The bottom of a frustrated band on an infinite decorated chain of four sites per cell

The operator cᵢ† puts a particle on site i. H is the sum of h over all shifts of the site numbers by multiples of 4. Enclose the lowest one-particle energy E₀ for
  (a) h = (−c₁†c₃ + c₁†c₆ − c₂†c₄ + c₂†c₅ − c₂†c₆ + c₂†c₇ − c₃†c₄ − c₃†c₆ + h.c.) + c₃†c₃
  (b) h = (−2c₁†c₃ + c₁†c₆ − 2c₂†c₄ + c₂†c₅ − 2c₂†c₆ + 2c₂†c₇ − 2c₃†c₄ − 2c₃†c₆ + h.c.) − c₁†c₁ + 2c₂†c₂
  (c) h = (−c₁†c₃ + c₁†c₆ − c₂†c₄ + c₂†c₅ − c₂†c₆ − 2c₂†c₇ − c₃†c₄ + c₃†c₆ + h.c.) + c₁†c₁ + 2c₂†c₂ + 2c₃†c₃
  (d) h = (c₁†c₃ + c₁†c₆ + c₂†c₄ − c₂†c₅ + c₂†c₆ + c₂†c₇ − c₃†c₄ − c₃†c₆ + h.c.) − c₂†c₂ + c₃†c₃ + c₄†c₄

Bounds, including intermediate ones, are rounded outwards (lower ones down, upper ones up). Percentages come from the rounded numbers as printed.

(a) For amplitudes that gain a phase z = exp(ik) per cell, H becomes
  [0, z + z⁻¹, −1, 0]
  [z⁻¹ + z, −z − z⁻¹, z − z⁻¹, −1]
  [−1, z⁻¹ − z, 1, −1]
  [0, −1, −1, 0]
Making every hopping negative can only lower E₀, as replacing ψ by |ψ| shows. The least ratio Hψ/ψ of any positive ψ is then a lower bound (Barta). With all hoppings negative and z = 1, (5, 9, 5, 3) goes to (−23, −41, −21, −14), so E₀ ≥ −14/3 ≥ −4.67.

With the true signs, and x = cos k in [−1, 1], the leading minors of H + 3.5 are
  3.5
  −4x² − 7x + 12.25 ≥ 1.25, least at x = 1
  −4x² − 29.5x + 37.625 ≥ 4.125, least at x = 1
  −10x² − 92.25x + 104.6875 ≥ 2.4375, least at x = 1
The last is never negative and the others are positive, so by Sylvester's criterion E₀ ≥ −3.5. But det(H + 3.4) = −9.6x² − 84.128x + 89.6176 is −4.1104 at x = 1, so a level lies below −3.4.

Hence −3.5 ≤ E₀ ≤ −3.4, a gap of 2.7% of the upper bound's depth below the spectrum's mean (at 1/4). Numerically (uncertified) E₀ ≈ −3.4646, so the upper bound has 65% of the slack.

(b) Now H(z) is
  [−1, z + z⁻¹, −2, 0]
  [z⁻¹ + z, 2 − 2z − 2z⁻¹, 2z − 2z⁻¹, −2]
  [−2, 2z⁻¹ − 2z, 0, −2]
  [0, −2, −2, 0]
With all hoppings negative and z = 1, (4, 6, 5, 3) goes to (−26, −46, −38, −22), so E₀ ≥ −23/3 ≥ −7.67.

With the true signs, the leading minors of H + 5 are
  4
  −4x² − 16x + 28 ≥ 8, least at x = 1
  44x² − 64x + 48 ≥ 24.7272, least at x ≈ 0.727
  236x² − 224x + 64 ≥ 10.8474, least at x ≈ 0.475
So E₀ ≥ −5. But det(H + 4.9) = 225.72x² − 201.756x + 37.0291 is −7.5581 at x = 0.4, so a level lies below −4.9.

Hence −5 ≤ E₀ ≤ −4.9, a gap of 1.9% of the upper bound's depth below the spectrum's mean (at 1/4). Numerically E₀ ≈ −4.9438, so the lower bound has 56% of the slack.

(c) Now H(z) is
  [1, z + z⁻¹, −1, 0]
  [z⁻¹ + z, 2 − z − z⁻¹, −2z + z⁻¹, −1]
  [−1, −2z⁻¹ + z, 2, −1]
  [0, −1, −1, 0]
With all hoppings negative and z = 1, (4, 7, 5, 4) goes to (−15, −27, −19, −12), so E₀ ≥ −27/7 ≥ −3.86.

With the true signs, the leading minors of H + 2.1 are
  3.1
  −4x² − 6.2x + 12.71 ≥ 2.51, least at x = 1
  12.4x² − 23.42x + 20.111 ≥ 9.0526, least at x ≈ 0.944
  30.04x² − 45.182x + 17.8131 ≥ 0.8239, least at x ≈ 0.752
So E₀ ≥ −2.1. But det(H + 2) = 28x² − 40x + 11 is −3.28 at x = 0.7, so a level lies below −2.

Hence −2.1 ≤ E₀ ≤ −2, a gap of 3.1% of the upper bound's depth below the spectrum's mean (at 5/4). Numerically E₀ ≈ −2.0813, so the upper bound has 81% of the slack.

(d) Now H(z) is
  [0, z − z⁻¹, 1, 0]
  [z⁻¹ − z, −1 + z + z⁻¹, z − z⁻¹, 1]
  [1, z⁻¹ − z, 1, −1]
  [0, 1, −1, 1]
With all hoppings negative and z = 1, (2, 4, 2, 1) goes to (−10, −21, −9, −5), so E₀ ≥ −21/4 = −5.25.

With the true signs, the leading minors of H + 4.1 are
  4.1
  4x² + 8.2x + 8.71 ≥ 4.51, least at x = −1
  44.8x² + 39.82x + 16.921 ≥ 8.0726, least at x ≈ −0.444
  224.48x² + 194.882x + 57.6771 ≥ 15.3804, least at x ≈ −0.434
So E₀ ≥ −4.1. But det(H + 4) = 216x² + 182x + 38 is −0.24 at x = −0.4, so a level lies below −4.

Hence −4.1 ≤ E₀ ≤ −4, a gap of 2.4% of the upper bound's depth below the spectrum's mean (at 1/4). Numerically E₀ ≈ −4.0023, so the lower bound has 98% of the slack.